Extending a lower bound as orbitals are added: 5 electrons in 7 orbitals of the radical cation of aziridine

C₂H₅N⁺, the radical cation of aziridine (SMILES C1CN1, with its heavy atoms numbered from the left). Bond lengths in Å: C1–C2 1.53; C1–H5 1.09. We keep 5 electrons in 7 localized ROHF/def2-SVP orbitals of the doublet, and freeze the other 18. Filled in the mean field: 1 = σ(C1–H5), 2 = σ(C1–C2). Half filled: 3 = p(N). Empty: 4 = σ*(C1–C2), 5 = σ*(C1–H5), 6 = outer σ(C1–H5), 7 = outer σ(C1–C2). Outer orbitals lie beyond the valence shells.

Let a_p and b_p remove an up and a down electron from orbital p, and E_pq = a_p†a_q + b_p†b_q. Then H = Σ h_pq E_pq + ½ Σ (pq|rs) (E_pq E_rs − δ_qr E_ps) is defined by these rounded integrals, with h_pq = h_qp and (pq|rs) = (qp|rs) = (rs|pq). Any others are set to zero. That can drop small repulsion integrals. With that and the rounding, this H is only a model of the active space. Energies are in millihartree.
h11 = −2698, h22 = −2664, h33 = −2052, h44 = −1905, h55 = −1768, h66 = −1237, h77 = −1334, h12 = −108, h13 = −16, h14 = −42, h15 = −221, h16 = 225, h17 = 22, h23 = −20, h24 = −193, h25 = −30, h26 = −111, h27 = 201, h34 = −48, h35 = 3, h36 = 26, h37 = 21, h45 = −40, h46 = −17, h47 = 17, h56 = 29, h57 = 7, h67 = −7
(11|11) = 703, (11|22) = 391, (11|33) = 291, (11|44) = 409, (11|55) = 640, (11|66) = 523, (11|77) = 377, (22|22) = 631, (22|33) = 355, (22|44) = 577, (22|55) = 385, (22|66) = 367, (22|77) = 432, (33|33) = 625, (33|44) = 338, (33|55) = 282, (33|66) = 285, (33|77) = 326, (44|44) = 579, (44|55) = 402, (44|66) = 370, (44|77) = 411, (55|55) = 641, (55|66) = 484, (55|77) = 361, (66|66) = 440, (66|77) = 337, (77|77) = 367
(12|12) = 15, (14|14) = 24, (15|15) = 150, (16|16) = 90, (17|17) = 23, (23|23) = 25, (24|24) = 144, (26|26) = 23, (27|27) = 55, (45|45) = 20, (46|46) = 19, (47|47) = 24, (56|56) = 32, (67|67) = 15
(11|13) = 47, (11|15) = 17, (11|16) = −151, (11|17) = −36, (11|23) = 22, (11|24) = 105, (11|25) = 22, (11|26) = 20, (11|27) = −26, (11|34) = 27, (11|35) = −15, (11|36) = −27, (11|67) = 16, (22|14) = 30, (22|15) = 87, (22|16) = −28, (22|23) = 44, (22|26) = 61, (22|27) = −93, (22|46) = 48, (22|56) = 19, (33|13) = −39, (33|15) = 39, (33|23) = −63, (33|27) = −53, (33|35) = 32, (33|36) = 31, (33|37) = 29, (33|56) = 21, (33|67) = 15, (44|14) = 20, (44|15) = 95, (44|16) = −35, (44|23) = 42, (44|26) = 44, (44|27) = −84, (44|46) = 42, (55|13) = 42, (55|16) = −116, (55|17) = −33, (55|23) = 21, (55|24) = 104, (55|25) = 18, (55|26) = 21, (55|27) = −32, (55|34) = 25, (55|35) = −18, (55|36) = −20, (66|13) = 27, (66|15) = 16, (66|16) = −85, (66|17) = −24, (66|23) = 16, (66|24) = 72, (66|27) = −27, (66|34) = 18, (66|36) = −16, (77|15) = 46, (77|16) = −30, (77|23) = 16, (77|24) = 20, (77|26) = 28, (77|27) = −40, (77|46) = 21
(12|14) = 16, (13|16) = −21, (14|45) = 18, (15|24) = 39, (15|27) = −26, (15|35) = 20, (15|47) = −19, (15|56) = −21, (15|57) = −16, (16|24) = −21, (24|26) = 18, (24|34) = 30, (24|47) = −34, (25|45) = 15, (26|46) = 16

We have numbered the empty orbitals roughly in order of falling occupation, from a preliminary diagonalization of the whole active space. We begin with orbitals 1 to 4, dropping every term of H that has another, and then bring back the others one at a time. H, E₀, the operators and the sums over orbitals always refer to the orbitals kept so far.

E₀ is the lowest energy of this finite-basis H for 5 electrons with total spin 1/2. ⟨H⟩ is linear in the moments γ_pq = ⟨E_pq⟩ and Γ(pq|rs) = ⟨E_pq E_rs⟩ − δ_qr γ_ps, the spin-free one- and two-electron reduced density matrices (RDMs). As H is real, we can take the state to be real, with γ_pq = γ_qp and Γ(pq|rs) = Γ(rs|pq) = Γ(qp|sr). Minimizing ⟨H⟩ over all values of the moments that meet a chosen set of necessary conditions is a semidefinite program, and gives a lower bound (the variational 2-RDM method, or bootstrap).

Our operators are the excitations E_pq, the triplet excitations M_pq = √6 b_p†a_q, the singlet pairs S_pq = b_q a_p + b_p a_q, the triplet pairs T_pq = √6 a_q a_p, the hole pairs S† and T†, and c_p = √2 a_p and c†. The square roots only clear fractions. Averaging a state over all directions of its spin leaves γ and Γ unchanged, so we always do so, for trial states too. Then γ and Γ determine the averages of our operators' products.

The N-representability conditions that we impose are:
- Sum rules, two for the number of electrons and one for the total spin: Σ γ_pp = 5, Σ_r Γ(pq|rr) = 4γ_pq and Σ Γ(pq|qp) = −4.
- Box bounds: 0 ≤ γ_pp ≤ 2, 0 ≤ Γ(pp|qq) ≤ 4, and any other γ is within ±1 and Γ within ±2.
- ⟨A†A⟩ ≥ 0 for each single operator A above.
- The square O†O has ⟨O†O⟩ ≥ 0 for every real combination O of the operators in a chosen basis, so that their moment matrix ⟨A†B⟩ is positive semidefinite. It has a block for each type of operator, and the constant 1 counts as type E. Complete blocks give the P (S, T), Q (S†, T†) and G (E, M) conditions.

This H is small enough to diagonalize, so we do that first. To make a trial state, we take the main kets of the exact lowest state, and optimize and round their amplitudes. This trial state, which we don't normalize, gives an upper bound. In its kets, pq creates the singlet pair a_p†b_q† + a_q†b_p†, pp creates a_p†b_p†, and a lone p creates a_p†.
ψ = 500|11 22 3⟩ − 48|11 44 3⟩ + 13|11 44 2⟩ − 10|14 22 3⟩ − 8|22 33 1⟩ − 5|11 22 4⟩ − 5|22 44 3⟩ + 4|11 33 2⟩ − 3|12 44 3⟩ − |22 44 1⟩
Its energy is U ≈ −8656.857, and its correlation energy, counted from its first ket, is 15.9. The orbitals hold 2.00, 1.98, 1.00 and 0.02 electrons. By the gap we mean U minus the lower bound, and by a gain or loss a rise or fall of the lower bound. We also solve with complete blocks beforehand, and use that bound and E₀ to judge our progress and decide when to stop.

We start with an empty basis. The bound is then −11871.

At each step we look for single operators or small groups that would rule out the current minimizer, and shortlist them, mainly by cheap estimates that use ψ. We try each candidate by solving again, and keep the one that raises the bound most per operator. Those that we show or work through are picked afterwards: the winner, and a sample that favours large gains and violations. Choices are made before rounding, and ties or very near ties are broken arbitrarily. Gains, losses and computed bounds follow from the rounded gaps, so a very small gain or loss shows as zero. Moments, matrix entries, weights and other diagnostics are each rounded from unrounded values, so they can disagree in the last digits, or show as zero when small. Numbers are computed in floating point unless they are called proved. Proved bounds are rounded outwards, and the windows between them come from the printed numbers, as do percentages. By the minimizer we mean the optimal moments, taken near their analytic centre if they aren't unique.

In tables, O combines the new operators, and perhaps some already in the basis, so that its square has a negative average at the minimizer.

Steps 1 to 17, showing only what we keep:
step | gap | add | O | ⟨O†O⟩ | in ψ | gain
1 | 3214 | M12, M14 | M12 − M14 | −18 | <0.1 | 653
2 | 2561 | S23†, S33† | S23† − S33† | −12 | <0.1 | 499
3 | 2062 | M11, M13 | M11 − M13 | −18 | <0.1 | 441
4 | 1621 | M21 | M12 − M21 | −12 | 0.1 | 310
5 | 1311 | M24 | M11 + M24 | −9.0 | 0.06 | 215
6 | 1096 | M42 | M24 − 0.6 M42 | −5.0 | 1.5 | 295
7 | 801 | M34 | M34 + 0.7 M11 − 0.5 M42 | −11 | 1.4 | 199
8 | 602 | S13† | S13† − S33† | −10 | <0.1 | 163
9 | 439 | S22† | S22† + S33† | −8.0 | 0.04 | 116
10 | 323 | M41 | M14 − 0.8 M41 | −6.8 | 3.7 | 73
11 | 249.9 | M22, M23, M44 | M44 − 0.9 M14 − 0.7 M23 − 0.5 M22 | −12 | <0.1 | 200.9
12 | 49.0 | M33 | M13 + M33 + M34 | −9.0 | 2.9 | 36.1
13 | 12.94 | M43 | M24 − 0.2 M43 − 0.1 M42 | −0.15 | 0.090 | 7.19
14 | 5.75 | M31 | M11 − M14 + M34 + 0.2 M31 | −0.11 | 0.12 | 1.22
15 | 4.53 | S14† | S14† + 0.8 S33† | −0.015 | 0.0033 | 0.57
16 | 3.96 | S24† | S24† + 0.8 S14† | −0.014 | 0.0010 | 0.75
17 | 3.21 | S11†, S44† | S11† − 0.8 S33† + 0.04 S44† | −0.041 | 0.0055 | 1.09

With 23 operators added, the gap is 2.119. We stop here to keep the program small. We try removing each operator in turn, but drop none.

The sum-of-squares certificate for the conditions that we chose, rounded to rational numbers and verified in exact arithmetic, proves E₀ ≥ −8658.977.

With the trial state, we have proved −8658.977 ≤ E₀ ≤ −8656.857, a window of 2.120, or 13% of ψ's correlation energy. Our earlier diagonalization gave E₀ ≈ −8656.883, so the lower bound is off by 2.094 and the upper by 0.026.

Now bring back orbital 5, σ*(C1–H5). That can lower E₀, so the last lower bound need not hold.

As before, we first diagonalize H, solve with complete blocks, and make a trial state:
ψ = 200|11 22 3⟩ − 19|11 44 3⟩ − 16|22 55 3⟩ + 5|11 22 5⟩ + 5|11 44 2⟩ − 4|14 22 3⟩ − 4|22 33 1⟩ − 3|15 24 3⟩ + 3|22 55 1⟩ − 2|11 25 3⟩ − 2|15 22 3⟩ − 2|22 44 3⟩ + 2|44 55 3⟩
Its energy is U ≈ −8672.750, and its correlation energy, counted from its first ket, is 32. The orbitals hold 1.98, 1.98, 1.00, 0.02 and 0.02 electrons.

With the basis that we have, the bound is −11258.

The dual solution is a certificate: it writes ⟨H⟩ as the bound plus nonnegative terms, such as weighted squares. A term's slack is its value in ψ, so the slacks add up to the gap and show where the bound, or ψ, falls short. In a tight certificate, an operator's square can therefore have a large weight only if the operator nearly annihilates ψ. A certificate's split into squares isn't unique, so squares that we quote in different places can come from different splits.

No operator in the basis acts on the new orbital yet. So for as long as box bounds account for over 30% of the gap, we try whole classes of operators that do, and keep the class that gains most per operator if it closes at least a fifth of the gap. The gap is 2585.
Slack in each block or other part of the certificate, leaving out any that rounds to zero: box bounds 2436, single operators 8, M 131, S† 10.
Terms with most slack, taking at most one from each block: 150(2 + Γ(15|15)) has 276; 110(2 − Γ(15|55)) has 221.
The off-diagonal moments that lower the minimizer's energy most, relative to ψ, are Γ(24|55) = −2 (0.00 in ψ; coefficient 208 in ⟨H⟩, counting every term with this moment), Γ(15|44) = −2 (0.00 in ψ; coefficient 190 in ⟨H⟩) and Γ(15|22) = −2 (−0.04 in ψ; coefficient 174 in ⟨H⟩).
add | gain
E15, E25, E35, E45 | 137
E15, E25, E35, E45, E51, E52, E53, E54, E55 | 910
E51, E52, E53, E54 | 64
M15, M25, M35, M45 | 1350
M15, M25, M35, M45, M51, M52, M53, M54, M55 | 2428
M51, M52, M53, M54 | 1026
S15, S25, S35, S45, S55 | 545
S15†, S25†, S35†, S45†, S55† | 1394
T15, T25, T35, T45 | 51
T15†, T25†, T35†, T45† | 23
We keep M15, M25, M35 and M45.

The gap is 1235.
Terms with most slack: 147(2 − Γ(15|55)) has 293; 150(2 + Γ(15|15)) has 276; 40(2 + Γ(15|35)) has 79.
Off the diagonal, the energy is lowered most by Γ(15|44) = −1.89 (0.00 in ψ; coefficient 190 in ⟨H⟩), Γ(15|15) = −2 (−0.16 in ψ; coefficient 150 in ⟨H⟩), Γ(24|55) = −1.23 (0.00 in ψ; coefficient 208 in ⟨H⟩) and Γ(15|22) = −1.43 (−0.04 in ψ; coefficient 174 in ⟨H⟩).
add | gain
E15, E25, E35, E45 | 103
E15, E25, E35, E45, E51, E52, E53, E54, E55 | 936
E51, E52, E53, E54 | 76
M51, M52, M53, M54 | 866
M51, M52, M53, M54, M55 | 1078
S15, S25, S35, S45, S55 | 517
S15†, S25†, S35†, S45†, S55† | 952
T15, T25, T35, T45 | 99
T15†, T25†, T35†, T45† | 23
We keep M51, M52, M53 and M54.

Step 1. The gap is 369. We try 22 candidates.
Terms with most slack: the square of M15 − 0.75 M24 + 0.75 M33 − 0.46 M23 + … with weight 34 has 106; the square of S22† − 0.64 S24† + 0.56 S44† + 0.5 S11† + … with weight 45 has 36.
Off the diagonal, the energy is lowered most by Γ(24|55) = −1.40 (0.00 in ψ; coefficient 208 in ⟨H⟩), Γ(15|22) = −0.98 (−0.04 in ψ; coefficient 174 in ⟨H⟩), Γ(11|24) = −0.73 (0.00 in ψ; coefficient 210 in ⟨H⟩) and Γ(15|44) = −0.57 (0.00 in ψ; coefficient 190 in ⟨H⟩).
As a check, we then solve for each operator not yet in block M, with these gains: M32 → 72; M55 → 212.
And for each not yet in block S†: S12† → 5; S15† → 19; S25† → 9; S34† → 10; S35† → 7; S45† → 2; S55† → 31.
The best of these is also the best of our candidates. We keep M55, which flips the spin in σ*(C1–H5).

Steps 2 to 10, showing only what we keep:
step | gap | add | O | ⟨O†O⟩ | in ψ | gain
2 | 157.3 | S55† | S11† + 0.4 S55† | −0.56 | 0.41 | 28.9
3 | 128.4 | E15, E24, E33, E42 | E15 + 0.9 E24 − 0.7 E33 + 0.7 E42 | −3.0 | 1.2 | 58.1
4 | 70.3 | E11 | E24 − E33 + 0.6 E11 | −0.52 | 0.069 | 24.0
5 | 46.3 | E51 | E15 + E24 + 0.3 E42 + 0.3 E51 | −0.21 | 0.14 | 10.5
6 | 35.8 | E22, E44, E55 | E44 − E55 − 0.7 E11 + 0.7 E22 | −0.37 | 0.012 | 21.1
7 | 14.68 | S35† | S33† + 0.2 S35† | −0.048 | 0.026 | 3.00
8 | 11.68 | E35 | E35 + 0.8 E33 − 0.4 E11 | −0.068 | 0.014 | 1.20
9 | 10.48 | E43 | E24 + 0.1 E42 + 0.07 E43 + 0.05 E51 | −0.0044 | 0.0030 | 1.21
10 | 9.27 | E13 | E24 − 0.7 E13 + 0.2 E42 + 0.1 E43 | −0.022 | 0.031 | 0.96

With 23 operators added, the gap is 8.31. We stop here to keep the program small. We try removing each operator in turn, and drop S14† and S24†, which add little. The gap is then 8.37.

The sum-of-squares certificate for the conditions that we chose, rounded to rational numbers and verified in exact arithmetic, proves E₀ ≥ −8681.12.

With the trial state, we have proved −8681.12 ≤ E₀ ≤ −8672.75, a window of 8.37, or 26% of ψ's correlation energy. Our earlier diagonalization gave E₀ ≈ −8673.16, so the lower bound is off by 7.96 and the upper by 0.41.

Now bring back orbital 6, outer σ(C1–H5).

As before, we first diagonalize H, solve with complete blocks, and make a trial state:
ψ = 500|11 22 3⟩ − 47|11 44 3⟩ − 41|22 55 3⟩ − 17|22 66 3⟩ + 13|11 22 5⟩ + 13|11 44 2⟩ − 10|14 22 3⟩ − 9|15 24 3⟩ − 7|22 33 1⟩ − 6|11 25 3⟩ − 6|16 22 3⟩ + 6|22 55 1⟩ + 5|11 26 3⟩ − 5|22 33 6⟩ − 5|22 44 3⟩ − 4|11 22 4⟩ − 4|11 46 3⟩ − 4|15 22 3⟩ + 4|16 24 3⟩ + 4|44 55 3⟩ − 3|11 66 3⟩ − 2|12 44 3⟩ − 2|12 55 3⟩ + 2|22 56 3⟩
Its energy is U ≈ −8677.705, and its correlation energy, counted from its first ket, is 37. The orbitals hold 1.98, 1.98, 1.00, 0.02, 0.02 and 0.00 electrons.

With the basis that we have, the bound is −12414.

The gap is 3736.
Slack by part: box bounds 3717, single operators 3, E 5, M 9, S† 2.
Off the diagonal, the energy is lowered most by Γ(11|16) = 2 (−0.02 in ψ; coefficient −302 in ⟨H⟩), Γ(16|55) = 2 (0.00 in ψ; coefficient −232 in ⟨H⟩), Γ(16|66) = 2 (0.00 in ψ; coefficient −170 in ⟨H⟩) and Γ(22|26) = −2 (0.02 in ψ; coefficient 122 in ⟨H⟩).
add | gain
E16, E26, E36, E46, E56 | 2886
E16, E26, E36, E46, E56, E61, E62, E63, E64, E65, E66 | 3695
E61, E62, E63, E64, E65 | 2504
M16, M26, M36, M46, M56 | 2567
M16, M26, M36, M46, M56, M61, M62, M63, M64, M65, M66 | 3688
M61, M62, M63, M64, M65 | 2165
S16, S26, S36, S46, S56, S66 | 345
S16†, S26†, S36†, S46†, S56†, S66† | 1778
T16, T26, T36, T46, T56 | 63
T16†, T26†, T36†, T46†, T56† | 23
We keep E16, E26, E36, E46 and E56.

The gap is 850.
Slack by part: box bounds 766, single operators 5, E 63, M 14, S† 2.
Off the diagonal, the energy is lowered most by Γ(16|66) = 2 (0.00 in ψ; coefficient −170 in ⟨H⟩), Γ(16|16) = −2 (−0.07 in ψ; coefficient 90 in ⟨H⟩) and γ26 = 0.58 (0.02 in ψ; coefficient −222 in ⟨H⟩).
add | gain
E61, E62, E63, E64, E65 | 517
E61, E62, E63, E64, E65, E66 | 809
M16, M26, M36, M46, M56 | 436
M16, M26, M36, M46, M56, M61, M62, M63, M64, M65, M66 | 828
M61, M62, M63, M64, M65 | 200
S16, S26, S36, S46, S56, S66 | 306
S16†, S26†, S36†, S46†, S56†, S66† | 601
T16, T26, T36, T46, T56 | 11
T16†, T26†, T36†, T46†, T56† | 0
We keep E61, E62, E63, E64, E65 and E66.

Step 1. The gap is 41.3. We try 31 candidates.
Slack by part: single operators 1.8, E 30.0, M 7.2, S† 2.3.
Off the diagonal, the energy is lowered most by Γ(13|16) = 0.46 (0.01 in ψ; coefficient −42 in ⟨H⟩), Γ(16|16) = −0.23 (−0.07 in ψ; coefficient 90 in ⟨H⟩) and Γ(15|15) = −0.23 (−0.16 in ψ; coefficient 150 in ⟨H⟩).
As a check, we then solve for each operator not yet in block E, with these gains: the constant → 0.0; E12 → 1.6; E14 → 1.1; E21 → 1.2; E23 → 1.0; E25 → 0.5; E31 → 11.6; E32 → 0.3; E34 → 5.6; E41 → 0.2; E45 → 0.5; E52 → 0.0; E53 → 1.0; E54 → 0.5.
And for each not yet in block M: M16 → 10.8; M26 → 0.5; M32 → 0.1; M36 → 3.0; M46 → 0.6; M56 → 2.3; M61 → 3.7; M62 → 0.0; M63 → 0.2; M64 → 0.3; M65 → 0.0; M66 → 3.5.
And for each not yet in block S†: S12† → 0.8; S14† → 0.3; S15† → 0.0; S16† → 0.0; S24† → 0.6; S25† → 0.0; S26† → 0.0; S34† → 1.5; S36† → 10.3; S45† → 0.1; S46† → 1.0; S56† → 0.0; S66† → 4.0.
The best of these is also the best of our candidates. We keep E31, which moves an electron from σ(C1–H5) to p(N).

Steps 2 to 14, showing only what we keep:
step | gap | add | O | ⟨O†O⟩ | in ψ | gain
2 | 29.73 | M66 | M66 + 0.6 M12 + 0.6 M21 | −0.22 | 0.041 | 4.88
3 | 24.85 | S66† | S22† + 0.8 S11† + 0.2 S66† + 0.1 S44† | −0.087 | 0.13 | 4.05
4 | 20.80 | E34 | E26 − E34 | −1.3 | 0.01 | 3.32
5 | 17.48 | M56 | M55 + M56 | −0.14 | 0.012 | 1.44
6 | 16.04 | M46 | M46 + 0.7 M44 − 0.6 M55 | −0.16 | 0.018 | 1.18
7 | 14.86 | M16 | M16 − M44 | −0.42 | 0.015 | 0.65
8 | 14.21 | M61 | M16 − 0.07 M61 | −0.012 | 0.0083 | 1.07
9 | 13.14 | E41 | E44 − 0.9 E11 + 0.9 E22 − 0.9 E55 + 0.8 E46 + 0.1 E41 | −0.0092 | 0.018 | 0.68
10 | 12.46 | E23 | E23 − 0.7 E26 + 0.3 E44 | −0.033 | 0.011 | 0.71
11 | 11.75 | M26 | M14 − M26 | −2.6 | 0.01 | 0.70
12 | 11.05 | E53 | E15 − 0.5 E24 + 0.4 E26 + 0.07 E51 + 0.06 E53 − 0.05 E43 | −0.0030 | 0.0042 | 0.68
13 | 10.37 | M36 | M36 − 0.7 M13 − 0.7 M23 + 0.1 M53 | −0.047 | 0.053 | 0.47
14 | 9.90 | E52 | E55 − 0.8 E44 + 0.75 E11 − 0.75 E22 + 0.07 E52 − 0.04 E41 | −0.0054 | 0.013 | 0.51

With 25 operators added, the gap is 9.39. We stop here to keep the program small. We try removing each operator in turn, and drop E63, which adds little. The gap is then 9.47.

The sum-of-squares certificate for the conditions that we chose, rounded to rational numbers and verified in exact arithmetic, proves E₀ ≥ −8687.18.

With the trial state, we have proved −8687.18 ≤ E₀ ≤ −8677.70, a window of 9.48, or 26% of ψ's correlation energy. Our earlier diagonalization gave E₀ ≈ −8678.07, so the lower bound is off by 9.11 and the upper by 0.37.

Now bring back orbital 7, outer σ(C1–C2).

As before, we first diagonalize H, solve with complete blocks, and make a trial state:
ψ = 500|11 22 3⟩ − 46|11 44 3⟩ − 41|22 55 3⟩ − 17|22 66 3⟩ + 13|11 22 5⟩ + 13|11 44 2⟩ − 11|11 22 7⟩ − 11|11 77 3⟩ − 10|14 22 3⟩ − 9|15 24 3⟩ − 7|22 33 1⟩ − 6|11 25 3⟩ − 6|16 22 3⟩ + 6|17 22 3⟩ + 6|22 55 1⟩ + 5|11 26 3⟩ + 5|15 27 3⟩ − 5|22 33 6⟩ − 5|22 44 3⟩ − 4|11 22 4⟩ − 4|11 46 3⟩ − 4|15 22 3⟩ + 4|16 24 3⟩ − 4|22 77 3⟩ + 4|44 55 3⟩ − 3|11 27 3⟩ − 3|11 66 3⟩ − 2|12 44 3⟩ − 2|12 55 3⟩ + 2|22 56 3⟩
Its energy is U ≈ −8680.891, and its correlation energy, counted from its first ket, is 40. The orbitals hold 1.98, 1.98, 1.00, 0.02, 0.02, 0.00 and 0.00 electrons.

With the basis that we have, the bound is −11045.

The gap is 2364.
Terms with most slack: 86(2 − Γ(22|27)) has 172; 68(2 − Γ(24|47)) has 136; 68(2 − Γ(24|74)) has 136.
Off the diagonal, the energy is lowered most by Γ(22|27) = 2 (−0.01 in ψ; coefficient −186 in ⟨H⟩), Γ(27|44) = 2 (0.00 in ψ; coefficient −168 in ⟨H⟩), Γ(27|33) = 2 (−0.01 in ψ; coefficient −106 in ⟨H⟩) and γ27 = −0.5 (−0.01 in ψ; coefficient 402 in ⟨H⟩).
add | gain
E17, E27, E37, E47, E57, E67 | 1865
E17, E27, E37, E47, E57, E67, E71, E72, E73, E74, E75, E76, E77 | 2342
E71, E72, E73, E74, E75, E76 | 1632
M17, M27, M37, M47, M57, M67 | 1667
M17, M27, M37, M47, M57, M67, M71, M72, M73, M74, M75, M76, M77 | 2326
M71, M72, M73, M74, M75, M76 | 1473
S17, S27, S37, S47, S57, S67, S77 | 63
S17†, S27†, S37†, S47†, S57†, S67†, S77† | 852
T17, T27, T37, T47, T57, T67 | 0
T17†, T27†, T37†, T47†, T57†, T67† | 0
We keep E17, E27, E37, E47, E57 and E67.

The gap is 499.
Off the diagonal, the energy is lowered most by γ27 = −0.64 (−0.01 in ψ; coefficient 402 in ⟨H⟩), Γ(27|27) = −2 (−0.04 in ψ; coefficient 55 in ⟨H⟩) and Γ(24|47) = 0.98 (0.00 in ψ; coefficient −68 in ⟨H⟩).
add | gain
E71, E72, E73, E74, E75, E76 | 354
E71, E72, E73, E74, E75, E76, E77 | 477
M17, M27, M37, M47, M57, M67 | 249
M17, M27, M37, M47, M57, M67, M71, M72, M73, M74, M75, M76, M77 | 479
M71, M72, M73, M74, M75, M76 | 165
S17, S27, S37, S47, S57, S67, S77 | 197
S17†, S27†, S37†, S47†, S57†, S67†, S77† | 375
T17, T27, T37, T47, T57, T67 | 8
T17†, T27†, T37†, T47†, T57†, T67† | 0
We keep E71, E72, E73, E74, E75, E76 and E77.

Steps 1 to 3, showing only what we keep:
step | gap | add | O | ⟨O†O⟩ | in ψ | gain
1 | 22.47 | S77† | S22† + 0.5 S11† + 0.2 S77† + 0.1 S44† | −0.050 | 0.13 | 4.18
2 | 18.29 | M77 | M77 + 0.9 M25 | −0.10 | 0.005 | 2.26
3 | 16.03 | E14 | E14 + E17 | −0.86 | 0.001 | 0.62

Step 4. The gap is 15.41. We try 31 candidates, and show 5.
Slack by part: single operators 0.8, E 8.1, M 4.2, S† 2.3.
Terms with most slack: the square of S11† + 0.72 S22† + 0.12 S13† + 0.11 S44† + … with weight 69 has 1.8; the square of E27 − 0.84 E15 + 0.34 E24 + 0.27 E55 + … with weight 171 has 1.4.
Off the diagonal, the energy is lowered most by Γ(22|23) = −0.07 (0.00 in ψ; coefficient 88 in ⟨H⟩), Γ(11|23) = −0.13 (0.00 in ψ; coefficient 44 in ⟨H⟩) and Γ(27|27) = −0.12 (−0.04 in ψ; coefficient 55 in ⟨H⟩).
Gains from some candidates: E32 → 0.48; M57 → 0.45; M73 → 0.39; S46† → 0.25; T23 and T27 → 0.51.
A larger group can help where its members can't. So when progress is slow, we may also add many of a block's operators at once, and repeatedly drop those that the certificate needs least. Of the groups along the way that are small enough for one step (never over 14) and keep over 15% of the gain that the pruning starts with, we take the one that gains most per operator. Blocks that are hardly violated or lack fewer than four operators are left out. A dash means that the operators added gain too little to be worth pruning, or that pruning left no such group.
block | lowest eigenvalue if complete | missing operators | gain from all | group left by pruning | its gain | per operator
E | −0.95 | 8 | 2.80 | 1, E12, E21 | 1.24 | 0.41
M | −1.9 | 17 | 3.58 | M27, M47, M57, M62, M72 | 2.16 | 0.43
S | −0.95 | 28 | 7.69 | S11, S22, S44, S55, S66, S77 | 4.26 | 0.71
S† | −0.91 | 18 | 1.76 | S36†, S37† | 0.73 | 0.37
T | −1.0 | 21 | 4.26 | T12, T13, T15, T16, T17, T23, T24, T26, T27 | 3.00 | 0.33
T† | −0.88 | 21 | 0.08 | – | – | –
We keep S11, S22, S44, S55, S66 and S77.

Step 5, showing only what we keep:
step | gap | add | O | ⟨O†O⟩ | in ψ | gain
5 | 11.15 | M73 | M36 − 0.9 M77 − 0.1 M73 | −0.031 | 0.026 | 0.59

If a square averages to −v at the minimizer, forcing it up to zero should raise the bound by about kv²/2, where k is its stiffness. A new operator often gains more than that, since it allows other squares too. One extra solve gives the stiffness of every square: 1/k = gᵀ(∇²Φ)⁻¹g, where g is the gradient of that average with respect to the independent moments, and Φ = −μ Σ log det is the interior-point solver's barrier, summed over the blocks and scalar inequalities, at the central path's point with μ = gap/200.

Step 6. The gap is 10.56. We try 31 candidates, and show 8.
Terms with most slack: the square of E24 − 0.68 E16 + 0.59 E11 + 0.56 E55 + … with weight 138 has 1.0; the square of M11 + 0.92 M55 − 0.71 M22 − 0.69 M44 + … with weight 30 has 0.8.
Off the diagonal, the energy is lowered most by Γ(22|23) = −0.05 (0.00 in ψ; coefficient 88 in ⟨H⟩), Γ(11|23) = −0.11 (0.00 in ψ; coefficient 44 in ⟨H⟩), Γ(24|24) = −0.197 (−0.181 in ψ; coefficient 144 in ⟨H⟩) and Γ(16|16) = −0.092 (−0.066 in ψ; coefficient 90 in ⟨H⟩).
add | lowest eigenvector of the enlarged matrix | eigenvalue −v | eigenvector's square in ψ | k | kv²/2 | gain
E32 | 0.6 E35 + 0.5 E33 − 0.3 E26 + 0.1 E32 + … | −0.013 | 0.018 | 1500 | 0.13 | 0.34
E63 | 0.5 E23 + 0.5 E37 + 0.4 E67 + 0.09 E63 + … | −0.0070 | 0.011 | 2900 | 0.07 | 0.29
M17 | 0.7 M17 + 0.7 M25 − 0.2 M23 + 0.06 M22 + … | −0.85 | 0.004 | 0.0068 | <0.01 | 0.39
M57 | 0.7 M57 + 0.6 M21 + 0.2 M22 + 0.2 M23 + … | −1.8 | 0.03 | 0.021 | 0.03 | 0.24
M75 | 0.7 M75 + 0.7 M12 + 0.3 M22 − 0.03 M73 + … | −1.7 | 0.05 | 0.020 | 0.03 | 0.03
S23 | 0.9 S44 − 0.4 S66 + 0.1 S23 + 0.08 S22 + … | −0.013 | 0.0057 | 1300 | 0.11 | 0.44
T16, T17 | 0.8 T16 + 0.6 T17 | −0.017 | 0.0024 | 1600 | 0.23 | 0.41
T36, T37 | 0.7 T37 + 0.7 T36 | −0.013 | 0.0033 | 1900 | 0.16 | 0.24
We keep S23, which takes a singlet pair from σ(C1–C2) and p(N). The new certificate has S23 in the square of S44 + 0.11 S77 + 0.11 S22 + 0.08 S23 + …, with weight 71, and its cross terms with S23 supply 23 of the coefficient 60 of Γ(24|34) in ⟨H⟩.

Step 7. The gap is 10.12. We try 32 candidates, and show 9.
Slack by part: single operators 0.3, E 5.2, M 3.4, S 0.7, S† 0.5.
add | eigenvector | −v | in ψ | k | kv²/2 | gain
E21 | 0.7 E21 + 0.7 E37 − 0.3 E27 − 0.05 E46 + … | −0.091 | 0.010 | 0.16 | <0.01 | 0.25
E25 | 0.7 E25 − 0.6 E17 − 0.2 E27 − 0.2 E37 + … | −0.83 | 0.002 | 0.23 | 0.08 | 0.37
M17 | 0.7 M17 + 0.7 M25 − 0.2 M23 + 0.07 M22 + … | −0.78 | 0.004 | 0.0065 | <0.01 | 0.40
M57 | 0.7 M57 + 0.6 M21 + 0.2 M22 + 0.2 M23 + … | −1.6 | 0.03 | 0.020 | 0.03 | 0.26
M75 | 0.7 M75 + 0.7 M12 + 0.2 M22 − 0.03 M73 + … | −1.6 | 0.05 | 0.019 | 0.02 | 0.02
S33, S45, S67 | 0.7 S33 + 0.5 S67 + 0.4 S45 − 0.2 S66 + … | −0.086 | 0.0048 | 30 | 0.11 | 0.36
S15†, S27† | 0.7 S27† − 0.7 S15† − 0.1 S35† + 0.09 S13† + … | −0.76 | 0.021 | 0.023 | 0.01 | 0.06
S27† | 0.7 S27† + 0.6 S13† − 0.2 S35† − 0.1 S33† + … | −0.094 | 0.036 | 5.2 | 0.02 | 0.05
T15, T27 | 0.7 T15 + 0.7 T27 | −0.76 | 0.004 | 0.023 | 0.01 | 0.00
We keep M17, which moves an electron from outer σ(C1–C2) to σ(C1–H5) and flips its spin. To see why M17 and M52 go together, note that M17|15 27 3⟩ = −M52|11 22 3⟩. These kets have amplitudes 5 and 500 in ψ, so they cancel in M17 + 0.01 M52. Its square averages to 0.00038 in ψ, against 0.0010 for M17 alone. The new certificate has M17 in the square of M17 − 0.88 M16 + 0.74 M66 + 0.68 M55 + …, with weight 8.6, and its cross terms with M17 supply 31 of the coefficient 32 of Γ(11|67) in ⟨H⟩.

Steps 8 and 9, showing only what we keep:
step | gap | add | O | ⟨O†O⟩ | in ψ | gain
8 | 9.72 | E12 | E12 + E75 | −0.70 | 0.036 | 0.48
9 | 9.24 | E21 | E46 − E57 + 0.8 E27 − 0.7 E21 − 0.4 E14 | −0.0079 | 0.013 | 0.48

With 27 operators added, the gap is 8.76. We stop here to keep the program small. We try removing each operator in turn, and drop E75 and M33, which add little. The gap is then 8.94.

The sum-of-squares certificate for the conditions that we chose, rounded to rational numbers and verified in exact arithmetic, proves E₀ ≥ −8689.84. These are some of its main squares:
weight | operator | slack
420 | E15 + 0.11 E24 + 0.09 E51 + 0.06 E22 + … | 0.5
354 | E24 − 0.12 E33 + 0.11 E11 + 0.11 E55 + … | 0.6
346 | E16 + 0.14 E33 − 0.12 E11 − 0.12 E55 + … | 0.5
101 | S55 + 0.54 S66 + 0.11 S11 + 0.06 S44 + … | 0.2
61 | S44 + 0.1 S22 + 0.08 S23 − 0.03 S66 + … | 0.2
Note that E15|22 55 3⟩ = E51|11 22 3⟩. These kets have amplitudes −41 and 500 in ψ, so they cancel in E15 + 0.082 E51. Its square averages to 0.0038 in ψ, against 0.017 for E15 alone.
The sum E11 + E55 counts the electrons in σ(C1–H5) and σ*(C1–H5) together, and that number fluctuates much less than its parts: its variance is 0.0085 in ψ, against 0.036 for E11 alone.
Since E16 takes an electron from the nearly empty outer σ(C1–H5), it nearly annihilates ψ, and its square averages to only 0.0035 there.

With the trial state, we have proved −8689.84 ≤ E₀ ≤ −8680.89, a window of 8.95, or 22% of ψ's correlation energy. Our earlier diagonalization gave E₀ ≈ −8681.36, so the lower bound is off by 8.48 and the upper by 0.47.

Here is a summary, with the gaps that complete blocks would leave, alone and with the T1 and T2 conditions (⟨O†O + OO†⟩ ≥ 0 for every cubic O):
orbitals | operators kept | gap | with P, Q and G | with T1 and T2 too
4 | 23 | 2.119 | 0.110 | 0.027
5 | 44 | 8.37 | 1.928 | 0.490
6 | 68 | 9.47 | 2.833 | 0.532
7 | 93 | 8.94 | 3.67 | 0.726